Exactly solvable pieces for the spin-5/2 Heisenberg model on the diamond lattice

Spins 5/2 sit on the infinite diamond lattice. Its 3D cell has two sites (A1, A2), and A2(1,0,0) is A2 shifted by (1,0,0) cells. Each cell's four bonds are equivalent, with J = 1: A1–A2, A1–A2(1,0,0), A1–A2(0,1,0), A1–A2(0,0,−1).
H = Σ J Sᵢ·Sⱼ counts each bond once, with ħ = 1. Bound the ground-state energy per site, e.

Decimal bounds are rounded outwards (lower ones down, upper ones up). Gaps and percentages come from the printed numbers.

Let c be the mean of ⟨S·S⟩ over the bonds. There are 2 bonds per site, so e = 2c. An operator inequality on a small piece, averaged over its symmetry copies, constrains c in any state. Minimizing e under such constraints gives a lower bound. A piece's sites are numbered as listed, and a sum of spins shares its letter with its quantum number.

Single bonds allow −35/4 ≤ c ≤ 25/4, so e ≥ −35/2, with the optimum c = −35/4.

Stars.
(a) On the four-arm star {A1, A2, A2(1,0,0), A2(0,1,0), A2(0,0,−1)}, K = S₂+S₃+S₄+S₅ and T = S₁+K give S₁·K = (1/2)T(T+1) − (1/2)K(K+1) − 35/8, with minimum −55/2 at (K, T) = (10, 15/2) (next −25 at (9, 13/2), then −45/2 at (8, 11/2)). Its four bonds give 4c ≥ −55/2, which the last optimum's −35 violates.
By (a), e = (1/2)(4c) ≥ −55/4, now at c = −55/8.

Trial states give upper bounds.
Put A2 down and A1 up in every cell. Then 4 of 4 bonds are antiparallel, so c = −25/4 and e ≤ −25/2 = −12.5.
On each antiparallel bond, with i up and j down, now apply exp(−2iθ SˣᵢSʸⱼ), and write s = sin θ, u = cos θ. These gates commute, and a partner of spin S shortens a site's mean spin by u^(2S). Summing 2S over a site's partners gives m = 20. With g = uᵐ⁻¹, a gated bond's ⟨S·S⟩ is multiplied by gᵢgⱼ + s(gᵢ + gⱼ):
  c = −(25/4)u³⁸ − (25/2)su¹⁹
At s = 0.05, c ≈ −6.5700 and e ≤ −13.1400.

Each row keeps the pieces above it, except in the last column. Gaps run from the exact fractions above to the −13.1400 of the gated state, relative to its magnitude.
pieces added | inequalities kept for these pieces (the strongest for each left side) | e ≥ | gap | e ≥ from these and single bonds
single bonds | 2 | −17.5000 | 33% | −17.5000
stars | 1 | −13.7500 | 4.6% | −13.7500

So −13.7500 ≤ e ≤ −13.1400.